Choosing moments to bound the energy of a 12-site piece of the triangular lattice in the attractive Hubbard model

The sites, with one orbital each, lie on a triangular grid:

   1   2   3   4   5
 6       7       8   9
  10  11              12

The 15 nearest-neighbour bonds are 1–2–3–4–5, 8–9, 10–11, 1–6, 2–7, 3–7, 4–8, 5–8, 5–9, 6–10, 7–11 and 9–12. The Hamiltonian is H = −t Σ hᵢⱼ + U Σ nᵢ↑nᵢ↓, where hᵢⱼ = Σσ (c†ᵢσ cⱼσ + h.c.) hops along a bond. Here t = 1 and U = −6, so energies are in units of t.

E₀ is the lowest energy of this finite lattice model with eight electrons. Which of nine families of constraints raise a lower bound on it most cheaply?

Bounds are rounded outwards (lower ones down, upper ones up), and in the table of candidates, shares between 1.5% and 2% are rounded down. Unless stated otherwise, gaps and percentages come from the printed numbers.

The one-electron levels are −2.799, −2.367, −1.464, −1, −0.765, 0.113, 0.821, 1 (twice), 1.445, 2 and 2.016, so eight free electrons close a shell below a gap of 0.235, at a total of −15.26. With the interaction, the best determinant found gives E₀ ≤ −27.911, and a Lanczos vector of spin 0 over 245,025 determinants gives E₀ ≤ −29.651. Their difference, 1.740, serves as the correlation energy.

A ground state makes the matrix ⟨A†B⟩ positive semidefinite for A, B in any list of operators, and has ⟨A†(Σnᵢ − 8)⟩ = 0, so the least ⟨H⟩ under these conditions is a lower bound. The first list has 1, cᵢσ, nᵢ, nᵢ↑nᵢ↓, cᵢ↑cᵢ↓, the spins Sᵢ and their adjoints. Averaging over spin rotations and the four permutations of the sites that preserve H leaves 257 unknown moments, and the bound is −39.259, which up to rounding is the free value plus U for four pairs. No state has the optimal moments found. They make site 1 empty, single and double with probabilities p₀ = 0.515, p₁ = 0.000 and p₂ = 0.485, for which Cauchy–Schwarz limits √(⟨h₁₂⟩² + ⟨h₁₆⟩²) to √(8p₁)(√p₀ + √p₂) = 0.00, yet they have √(1.074² + 1.481²) = 1.83.

At site 2 the equations of motion are
  [c₂↑, H] = −c₁↑ − c₃↑ − c₇↑ − 6n₂↓c₂↑,
  [n₂↓c₂↑, H] = −6n₂↓c₂↑ − (n₂↓c₁↑ − S⁻₂c₁↓ + c†₁↓c₂↑c₂↓) − (n₂↓c₃↑ − S⁻₂c₃↓ + c†₃↓c₂↑c₂↓) − (n₂↓c₇↑ − S⁻₂c₇↓ + c†₇↓c₂↑c₂↓).
They suggest some of these nine candidates, each taken together with adjoints, spin-rotated images and i ↔ j:
- Hubbard operators: nᵢ↓cᵢ↑ on the 12 sites
- bond hops: c†ᵢσ cⱼσ′ on the 15 bonds
- charge-dressed electrons: nᵢcⱼ↑ on the 15 bonds
- pair-dressed holes: c†ⱼ↓cᵢ↑cᵢ↓ on the 15 bonds
- spin-3/2 operators: S⁺ᵢcⱼ↓ on the 15 bonds
- exchange operators: Sᵢ·Sⱼ on the 15 bonds
- distant charge dressings: nᵢcₖ↑ on the 15 pairs i, k two bonds apart
- distant pair dressings: c†ₖ↓cᵢ↑cᵢ↓ on the 15 pairs i, k two bonds apart
- three-site density matrices: ρ ⪰ 0 on the 19 connected triples

Each round tries every candidate left. The table gives the share of the remaining gap that it closes, and in brackets the moments that it adds. Of those that close at least 2% and a third of the round's largest share, the best per added moment is kept. A row ends when its family is kept, and too large means over 3500 moments. Nothing tried in round 6 reaches 2%, so we stop there. Figures for sets whose bounds aren't printed use unrounded values.

candidate | round 1 | round 2 | round 3 | round 4 | round 5 | round 6
Hubbard operators | 89% (101)
bond hops | 83% (398) | 1.7% (381) | 5% (345) | <0.1% (331) | 0.4% (307) | 1% (277)
charge-dressed electrons | 0% (321) | 33% (416)
pair-dressed holes | 0% (303) | 15% (417) | 49% (664)
spin-3/2 operators | 0% (227) | 0% (207) | 0% (193) | 0% (193) | 0% (193) | 0.2% (124)
exchange operators | 0% (196) | 0% (196) | 0% (196) | 0% (196) | 0% (196) | 0% (144)
distant charge dressings | 0% (319) | 12% (419) | 19% (619) | 15% (868) | 13% (971) | too large
distant pair dressings | 0% (303) | 9% (417) | 20% (719) | 25% (907)
three-site density matrices | 81% (721) | 19% (670) | 19% (558) | 12% (441) | 7% (425)

round | added | moments | largest block | seconds for the kept set | E₀ ≥ | gap/correlation energy
1 | Hubbard operators | 358 | 16 | 0.08 | −30.698 | 60%
2 | charge-dressed electrons | 774 | 33 | 0.5 | −30.352 | 40%
3 | pair-dressed holes | 1438 | 50 | 1.8 | −30.006 | 20%
4 | distant pair dressings | 2345 | 66 | 4.5 | −29.917 | 15%
5 | three-site density matrices | 2770 | 66 | 9.8 | −29.899 | 14%

The charge-dressed electrons work together with the Hubbard operators: they raise the bound by under 0.001 in round 1, but by 0.346 in round 2. Once the Hubbard operators are in, the gain from bond hops falls from 8.010 to 0.018. Leaving one family out of the final set multiplies its gap by 3.7 (Hubbard operators), 1.79 (charge-dressed electrons), 1.80 (pair-dressed holes), 1.27 (distant pair dressings) and 1.07 (three-site density matrices).

Here are some uncertified moments of the optima found, beside the symmetry-averaged trial state's. Spin correlations are left out where the energy needn't fix them yet.

moment | round 1 | round 2 | round 5 | trial state
⟨n₁⟩ | 0.715 | 0.751 | 0.852 | 0.996
⟨n₂⟩ | 0.747 | 0.711 | 0.707 | 0.675
⟨n₃⟩ | 0.714 | 0.659 | 0.705 | 0.772
⟨n₄⟩ | 0.640 | 0.720 | 0.562 | 0.389
⟨n₅⟩ | 0.651 | 0.582 | 0.590 | 0.629
⟨n₁↑n₁↓⟩ | 0.303 | 0.323 | 0.368 | 0.439
⟨n₂↑n₂↓⟩ | 0.295 | 0.275 | 0.274 | 0.255
⟨n₃↑n₃↓⟩ | 0.281 | 0.250 | 0.273 | 0.305
⟨n₄↑n₄↓⟩ | 0.245 | 0.290 | 0.209 | 0.129
⟨n₅↑n₅↓⟩ | 0.244 | 0.204 | 0.210 | 0.226
⟨h₁₂⟩ | 0.731 | 0.673 | 0.663 | 0.600
⟨h₁₆⟩ | 0.823 | 0.804 | 0.848 | 0.922
⟨h₂₃⟩ | 0.808 | 0.806 | 0.801 | 0.852
⟨h₂₇⟩ | 0.806 | 0.799 | 0.732 | 0.726
⟨h₃₄⟩ | 0.653 | 0.612 | 0.556 | 0.419
⟨S₁·S₂⟩ | – | – | −0.034 | −0.029
⟨S₁·S₆⟩ | – | – | −0.047 | −0.050
⟨S₂·S₃⟩ | – | – | −0.046 | −0.047
⟨S₂·S₇⟩ | – | – | −0.042 | −0.039

The mean occupations per one-electron orbital, each rounded on its own, are:

level | round 1 | round 2 | round 5 | trial state
−2.799 | 1.766 | 1.755 | 1.663 | 1.634
−2.367 | 1.698 | 1.698 | 1.629 | 1.624
−1.464 | 1.403 | 1.430 | 1.461 | 1.472
−1.000 | 1.129 | 1.086 | 1.283 | 1.406
−0.765 | 0.618 | 0.590 | 0.485 | 0.261
0.113 | 0.379 | 0.318 | 0.299 | 0.310
0.821 | 0.241 | 0.279 | 0.249 | 0.303
1.000 | 0.236 | 0.197 | 0.210 | 0.232
1.445 | 0.161 | 0.166 | 0.173 | 0.183
2.000 | 0.082 | 0.170 | 0.211 | 0.228
2.016 | 0.050 | 0.113 | 0.127 | 0.116

With the multipliers checked in interval arithmetic, the families kept give −29.899 ≤ E₀ ≤ −29.651. For other values of U, here is the bracket with the first list and Hubbard operators, and the share of it that one more family closes.

U | −8 | −2 | 1 | 2 | 4 | 8 | 16
E₀ ≤ | −36.361 | −18.867 | −13.917 | −13.032 | −11.771 | −10.420 | −9.371
E₀ ≥ | −37.382 | −19.329 | −14.275 | −13.705 | −12.976 | −12.268 | −11.752
bond hops | 2% | 8% | 14% | 18% | 19% | 20% | 21%
charge-dressed electrons | 34% | 41% | 32% | 35% | 37% | 40% | 44%
pair-dressed holes | 16% | 14% | 14% | 12% | 10% | 8% | 5%
spin-3/2 operators | 0% | 0% | 0% | 0% | 0% | 0% | 0%
exchange operators | 0% | 0% | 0% | 0% | 0% | 0% | 0%
distant charge dressings | 10% | 16% | 12% | 9% | 7% | 6% | 4%
distant pair dressings | 7% | 14% | 13% | 9% | 6% | 4% | 2%
three-site density matrices | 21% | 19% | 35% | 38% | 41% | 47% | 55%